The dipole polarizability of a harmonic well with a repulsive 1/r² core, in three dimensions

One particle moves in the 3D continuum with H = −½∇² + V and V = 3/r² + r²/2. The positive function ψ = r² exp(−r²/2) solves Hψ = Eψ with E = 7/2, and so is the ground state. For W = r cos θ, bound α = 2⟨Wψ|(H − E)⁻¹|Wψ⟩/⟨ψ|ψ⟩ from both sides, using only averages in ψ. Bounds are rounded outwards. Widths are taken from the printed bounds; other table entries, intermediate steps and diagnostics use unrounded values.

As an exception, percentages come from the printed numbers.

The density ψ² has ⟨r²⟩ = 7/2 and ⟨r⁴⟩ = 63/4. With u = rψ′/ψ, ⟨u²⟩ = 23/4, ⟨u²r²⟩ = 301/8 and ⟨u²r⁴⟩ = 4473/16, and by parts ⟨2urᵏ⟩ = −(k + 3)⟨rᵏ⟩. The angular factor Y = cos θ has mean square 1/3, and −r²∇²Y = 2Y.

For a trial response Fψ, the energy above E is ½⟨|∇F|²⟩, so Hylleraas's principle reads α ≥ ⟨4FW − |∇F|²⟩. With F = f(r)Y this is (1/3)⟨4fr − f′² − 2f²/r²⟩. The best multiple of r gives Kirkwood's α ≥ (1/3)×7²/3 = 49/9 ≈ 5.444. Adding r³ gives the matrix [3, 35/2; 35/2, 693/4] and source v = (7, 63/2), so f = 189r/61 − 8r³/61 and α ≥ (1/3)×(1071/61) = 357/61 ≈ 5.8524.

From above, take any flow J that carries the induced charge, −∇·(ψ²J) = 2ψ²W. Then ⟨4FW − |∇F|²⟩ = ⟨|J|² − |J − ∇F|²⟩, so α ≤ ⟨|J|²⟩ (Thomson's principle), with no need for a gap. For J = aY r̂ + br∇Y, any a(r) fixes 2b = 2r² + ra′ + (2 + 2u)a, and α ≤ (1/3)⟨a² + 2b²⟩. A purely angular flow gives α ≤ (2/3)⟨r⁴⟩ = 21/2 = 10.5. For a = c, the bound is (1/6)[63 − 2×21c + Bc²], with B = 4×(23/4) − 6 = 17. At c = 21/17 it is α ≤ 105/17 ≈ 6.177. Two terms have B = [17, 161/2; 161/2, 2079/4] and the source 3v, so a = 945/673 − 24r²/673 and α ≤ 4137/673 ≈ 6.1472.

With n terms on each side (powers 1, 3, 5, 7, … in f, and one lower in a):
n | ms | α ≥ | α ≤ | width/α
1 | 0.7 | 5.44 | 6.18 | 12%
2 | 2 | 5.85 | 6.15 | 4.9%
3 | 3 | 5.99 | 6.14 | 2.4%
4 | 5 | 6.049 | 6.134 | 1.4%
6 | 14 | 6.095 | 6.131 | 0.59%
8 | 24 | 6.111 | 6.130 | 0.31%
12 | 71 | 6.1220 | 6.1287 | 0.11%

Before rounding, the width is exactly ⟨|J − ∇F|²⟩. Kirkwood's value, 49/9, is 11% too low. Read backwards with the last row, Unsöld's α ≤ 2⟨W²⟩/Δ limits the gap Δ from E to this channel's spectrum to at most 0.3812.